Cutting a benzenoid C₃₄H₂₀ hydrocarbon of eight rings into fragments: lower bounds in the Hubbard model

The molecule is C₃₄H₂₀, with the SMILES c1ccc2c(c1)ccc1ccc3ccc4c(ccc5ccc6ccc7ccccc7c6c54)c3c12. Its 34 carbons, numbered in that order, have one π orbital each, and the 41 bonds are 1–2–3–4–5–6, 7–8–…–32, 33–34, 1–6, 4–34, 5–7, 9–34, 12–33, 15–32, 16–33, 19–32, 22–31 and 25–30. The Hamiltonian is H = −t Σ hᵢⱼ + U Σ nᵢ↑nᵢ↓, where hᵢⱼ = Σσ (c†ᵢσ cⱼσ + h.c.) hops along a bond. Here t = 1 and U = 2, so energies are in units of t.

We bound E₀, the lowest energy of this finite lattice model with 34 π electrons, using interacting pieces of at most six atoms.

Bounds are rounded outwards (lower ones down, upper ones up), unless marked “about”. Gaps and percentages come from the printed numbers.

From above, the best determinant found gives −31.176 and a matrix-product state of bond dimension 300 gives E₀ ≤ −33.309, with a hopping energy of −46.0. For a lower bound, put xᵢ = nᵢ − 1 and qᵢ = xᵢ²/2. Since Σxᵢ = 0, the on-site terms equal 2Σqᵢ. If H is cut into pieces, E₀ is at least the sum of their lowest eigenvalues, each taken over all electron numbers N and spins S (Anderson's bound).

Start with the stars (an atom and its neighbours). Each term is shared equally among those of the 34 pieces that contain it. Like pieces share a row.

piece | how many | N, S | energy ≥
−(1/2)(h₁₂ + h₂₃) + (2/3)(q₁ + q₂ + q₃) | 4 | 3, 1/2 | −1.0513
−(1/2)(h₁₆ + h₅₆) + (2/3)(q₁ + q₆) + (1/2)q₅ | 16 | 3, 1/2 | −1.0743
−(1/2)(h₃₄ + h₄₅ + h₄,₃₄) + (2/3)q₃ + (1/2)(q₄ + q₅ + q₃₄) | 4 | 4, 1 | −1.4061
−(1/2)(h₄₅ + h₅₆ + h₅₇) + (1/2)(q₄ + q₅) + (2/3)(q₆ + q₇) | 6 | 4, 1 | −1.3877
−(1/2)(h₄,₃₄ + h₉,₃₄ + h₃₃,₃₄) + (1/2)(q₄ + q₉ + q₃₃ + q₃₄) | 4 | 4, 1 | −1.4242

So E₀ ≥ −4×1.0513 − 16×1.0743 − 4×1.4061 − 6×1.3877 − 4×1.4242 = −41.0414. The pieces' ground states disagree: ⟨h₃₄⟩ is 1.09 in {3, 4, 5, 34} but 1.41 in {2, 3, 4} (the symmetry-averaged trial state has 1.10), and ⟨q₃₁⟩ is 0.114 in {15, 19, 31, 32} but 0.222 in {22, 30, 31, 32} (the trial state has 0.196). Moving a little of a term to the piece where it contributes the higher energy raises the sum.

The next table tunes the shares, then adds a free-electron piece that spans the whole graph (its minimum is −Σ|one-electron levels|), and then lets overlapping pieces trade terms Sᵢ·Sⱼ, xᵢxⱼ and longer hops that cancel in the sum.

pieces | how many | atoms in each | equal | tuned | free piece | trades | gap/hopping energy | seconds
bonds | 41 | 2 | −66.79 | −66.75 | −44.10 | −44.10 | 23% | 2.3
stars | 34 | 3–4 | −41.05 | −37.95 | −37.69 | −37.66 | 9.5% | 4.0
connected triples | 62 | 3 | −45.84 | −43.48 | −39.42 | −39.33 | 13% | 10
hexagons | 8 | 6 | −41.24 | −41.20 | −37.53 | −37.16 | 8.4% | 6.8
connected sets of four | 110 | 4 | −46.33 | −37.70 | −37.38 | −36.00 | 5.9% | 77
bonds with all their neighbours | 41 | 4–6 | −41.28 | −37.45 | −37.11 | −34.90 | 3.5% | 63

For the bonds with all their neighbours, the three steps remove 48%, 4% and 28% of the equal shares' gap. The connected sets of four end above the hexagons, although the latter have up to six atoms. Without the free piece, the tuned bonds do worse than simply dropping U, which gives about −48.18.

Here is a whole certificate on the hexagons, with the shares from the column “free piece” rounded. Copies are images under the twofold symmetry of H. A piece's slack is its mean in the symmetry-averaged trial state less its bound.

piece | copies | N, S | energy ≥ | slack
−(h₁₂ + h₁₆) − 0.9h₂₃ − 0.5(h₃₄ + h₅₆) − 0.2h₄₅ + 2(q₁ + q₂ + q₃ + q₆) + 1.7q₄ + q₅ | 2 | 6, 0 | −3.329 | 0.274
−0.2(h₄₅ + h₉,₃₄) − 0.1h₄,₃₄ − 0.5(h₅₇ + h₈₉) − 0.8h₇₈ + 0.3q₄ + q₅ + q₉ + 2(q₇ + q₈) + 1.1q₃₄ | 2 | 6, 0 | −1.669 | 0.389
−0.5(h₉,₁₀ + h₁₁,₁₂) − 0.2(h₉,₃₄ + h₁₂,₃₃) − 0.8h₁₀,₁₁ − 0.1h₃₃,₃₄ + q₉ + q₁₂ + 2(q₁₀ + q₁₁) + 0.8q₃₃ + 0.9q₃₄ | 2 | 6, 0 | −1.635 | 0.393
−0.5h₁₂,₁₃ − 0.2(h₁₂,₃₃ + h₁₅,₁₆ + h₁₆,₃₃) − 0.8h₁₃,₁₄ − 0.6h₁₄,₁₅ + q₁₂ + 2(q₁₃ + q₁₄) + 1.7q₁₅ + 0.3q₁₆ + 1.2q₃₃ | 2 | 6, 0 | −1.801 | 0.468
−0.1(h₂₃ + h₂₈,₂₉) − 0.5(h₃₄ + h₅₆ + h₅₇ + h₈₉ + h₉,₁₀ + h₁₁,₁₂ + h₁₂,₁₃ + h₁₈,₁₉ + h₁₉,₂₀ + h₂₁,₂₂ + h₂₂,₂₃ + h₂₄,₂₅ + h₂₅,₂₆ + h₂₉,₃₀) − 0.6(h₄₅ + h₉,₃₄ + h₁₂,₃₃ + h₁₅,₁₆ + h₁₉,₃₂ + h₂₂,₃₁ + h₂₅,₃₀) − 0.9(h₄,₃₄ + h₃₀,₃₁ + h₃₁,₃₂ + h₃₃,₃₄) − 0.2(h₇₈ + h₁₀,₁₁ + h₁₃,₁₄ + h₁₇,₁₈ + h₂₀,₂₁ + h₂₃,₂₄) − 0.4(h₁₄,₁₅ + h₁₆,₁₇) − 0.8(h₁₅,₃₂ + h₁₆,₃₃) | 1 | free | −20.781 | 1.293

So E₀ ≥ −2×3.329 − 2×1.669 − 2×1.635 − 2×1.801 − 20.781 = −37.649. The slacks of all copies add up to 4.341, which is this certificate's gap up to rounding, and 30% of that lies in the free piece. The best entry in the table of all the cuts gives −34.90 ≤ E₀ ≤ −33.309.